Is there a complete gap above band 2 of a face-centred orthorhombic lattice with space group F222?

An atom in the infinite continuum has H = −∇² + V with

V = −6 cos x cos y cos z − 5 sin x sin y sin z.

The coordinates are the phases bᵢ·r of the conventional cell's reciprocal basis, so ∇² = ∂x² + 1.5∂y² + 2∂z², with energies in units of ħ²b₁²/2m. Reciprocal vectors G = (h, j, l) have integer entries that are all even or all odd, and |G|² = h² + 1.5j² + 2l². Bound Δ = min E₃(k) − max E₂(k), over the whole Brillouin zone of the primitive cell.

Bounds are rounded outwards (lower ones down, upper ones up), and squared distances are rounded up. Percentages and bounds on Δ come from the printed numbers, unless marked “before rounding” or “by slope”.

Term by term V ≥ −(6×1 + 5×1) = −11, and subdividing the cell proves V ≥ v = −6.01. Treated as separate oscillators (uncertified), the wells give Δ ≈ 3.0.

well at (in units of π) | per primitive cell | V | curvatures κ | quanta √(2κ) | lowest level
(0, 0, 0) | 1 | −6.00 | 6.00, 9.00, 12.0 | 3.46, 4.24, 4.90 | 0.30
(1/2, 1/2, 1/2) | 1 | −5.00 | 5.00, 7.50, 10.0 | 3.16, 3.87, 4.47 | 0.75

Symmetry and time reversal leave 1/8 of the zone, a polyhedron with corners Γ = (0, 0, 0), (1, 0, 0), (0, 1, 0), (1, 0, 5/8), (0, 1, 3/8), (0, 0, 1), (1, 5/6, 0), (0, 1/6, 1), (3/4, 1, 0) and (1/4, 0, 1), where |k|² ≤ 33/16. Plane waves up to a cutoff give upper bounds. On the rest H(k) ≥ d(G) = (|G| − |k|max)² − 6.01. If every d exceeds 2.7, subtracting Σ V|G⟩⟨G|V/(d − 2.7) over them (Schur) gives a lower matrix, whose levels below 2.7 are lower bounds at every k. Where a coarse search puts the edges, the two matrices give:

G² up to | waves | least d | E₂ at Γ | E₃ at (0, 0, 1)
12.5 | 31 | (√14 − 1.44)² − 6.01 ≈ −0.7 | ≤ 1.432, no lower bound | ≤ 1.622, no lower bound
22 | 65 | (√24 − 1.44)² − 6.01 ≈ 6.0 | [1.341, 1.355] | [1.453, 1.500]
38 | 139 | (√40 − 1.44)² − 6.01 ≈ 17.8 | [1.35207, 1.35233] | [1.48486, 1.48568]
58 | 269 | (√60 − 1.44)² − 6.01 ≈ 33.8 | [1.352219, 1.352220] | [1.485211, 1.485220]

With 269 waves, the symmetry points and corners (not all listed) show that Δ ≤ 1.486 − 1.352 = 0.134:

k | levels for V = 0 | lower bands, roughly | E₂ | E₃
Γ | 0, 4 (×2) | −1.43 | [1.352, 1.353] | [1.954, 1.955]
(1, 0, 0) | 1 (×2), 7/2 (×4) | −0.78 | [−0.420, −0.419] | [2.501, 2.502]
(1/2, 1/2, 1/2) | 9/8 (×2), 25/8 (×2) | −0.94 | [0.136, 0.137] | [1.827, 1.828]
(0, 1, 0) | 3/2 (×2), 3 (×4) | −0.59 | [−0.155, −0.154] | [1.861, 1.862]
(0, 0, 1) | 2 (×2), 5/2 (×4) | −0.50 | [−0.030, −0.028] | [1.485, 1.486]

In between, use that H(k) − |k|² is affine in k. Cut the domain into seven cells and freeze the two lowest states of each centre. Their top Ritz value is at least E₂ and convex in k, so the corners prove E₂ ≤ 2.841:

corners (worst 6 cells) | top Ritz value there
Γ, (0, 0, 1), (0, 1/6, 1), (1/4, 0, 1) | 2.841, 0.097, 0.099, 0.110
Γ, (0, 1, 0), (0, 1, 3/8), (3/4, 1, 0) | 2.519, −0.002, 0.123, 0.334
Γ, (1, 0, 5/8), (0, 1/6, 1), (1/4, 0, 1) | 2.437, 0.247, 0.499, 0.225
Γ, (1, 0, 5/8), (0, 1, 3/8), (0, 1/6, 1) | 2.328, 0.822, 0.903, 0.686
Γ, (1, 0, 5/8), (0, 1, 3/8), (3/4, 1, 0) | 2.108, 0.979, 0.868, 0.593
Γ, (1, 0, 5/8), (1, 5/6, 0), (3/4, 1, 0) | 1.898, 0.670, 0.288, 0.556

For E₃, cut the domain afresh, and in each cell add to the lower matrix a large multiple of the projector on the centre's two lowest states. That has rank two, so the least eigenvalue μ is still at most E₃. For any point c, μ − |k − c|² is concave in k, so its least value at the corners bounds the whole cell. With rounded entries this gives E₃ ≥ 0.287:

corners (worst 6 cells) | μ there | c | squared distance to c | least difference
Γ, (1, 0, 5/8), (0, 1, 3/8), (3/4, 1, 0) | 1.752, 0.960, 0.974, 1.014 | (0.59, 0.53, 0.43) | 1.140, 0.666, 0.686, 0.727 | 0.287
Γ, (1, 0, 5/8), (0, 1, 3/8), (0, 1/6, 1) | 1.815, 0.992, 1.041, 1.103 | (0.45, 0.47, 0.55) | 1.139, 0.646, 0.686, 0.746 | 0.346
Γ, (1, 0, 5/8), (1, 5/6, 0), (3/4, 1, 0) | 1.692, 1.167, 1.179, 1.031 | (0.81, 0.5, 0.27) | 1.177, 0.664, 0.349, 0.525 | 0.503
Γ, (1, 0, 0), (1, 0, 5/8), (1, 5/6, 0) | 1.667, 2.378, 1.348, 1.066 | (0.81, 0.41, 0.2) | 0.989, 0.369, 0.650, 0.385 | 0.678
Γ, (1, 0, 5/8), (0, 1/6, 1), (1/4, 0, 1) | 1.815, 1.403, 1.131, 1.390 | (0.26, 0.08, 0.67) | 0.975, 0.562, 0.297, 0.228 | 0.834
Γ, (0, 1, 0), (0, 1, 3/8), (3/4, 1, 0) | 1.894, 1.772, 1.443, 1.154 | (0.43, 0.72, 0.05) | 0.968, 0.308, 0.514, 0.225 | 0.926

Conversely, E₂ ≥ 1.352219 at Γ and E₃ ≤ 1.479925 at (0, 11/24, 41/64), found by the bisection below, so Δ ≤ 0.127706. The slack is the distance to that, as a share of its size. Now bisect the worst cell repeatedly, each half keeping its parent's bound if that is better. Here the corner values and distances aren't rounded. For comparison, the last column uses only that √(E + 6.01) has slope at most 1 in k, with at least as many cells.

cells | max E₂ ≤ | min E₃ ≥ | Δ ≥ | slack | time | Δ ≥, by slope
7 + 7 | 2.841 | 0.291 | −2.550 | 2097% | 0.9 s | −9.906
40 + 40 | 1.819 | 1.150 | −0.669 | 624% | 7.6 s | −5.492
200 + 200 | 1.358 | 1.444 | 0.086 | 33% | 36 s | −2.548
800 + 800 | 1.352220 | 1.479845 | 0.127625 | 0.063% | 170 s | −1.164

So 0.127625 ≤ Δ ≤ 0.127706, and the gap is complete. Before rounding, the cutoff's uncertainty in the two levels behind the upper bound makes up 15% of this interval. Discarding the cells whose bounds rule them out puts the maximum within 0.023 of Γ and the minimum within 0.58 of (0, 11/24, 41/64), up to symmetry, so the gap is indirect. The symmetry points and corners alone overestimate Δ by at least 1.485 − 1.353 − 0.1278 = 0.0042. The oscillator estimate is about 23 to 24 times the gap.

The same proof at other depths gives:

V scaled by | max E₂ | min E₃ | Δ
0.25 | [3.635, 3.647] | [1.697, 1.717] | [−1.950, −1.918]
0.5 | [2.961, 2.973] | [1.808, 1.816] | [−1.165, −1.145]
0.75 | [2.183, 2.191] | [1.730, 1.744] | [−0.461, −0.439]
1 | [1.352219, 1.352220] | [1.479845, 1.479925] | [0.127625, 0.127706]

The gap opens between 0.75 and 1 times this depth.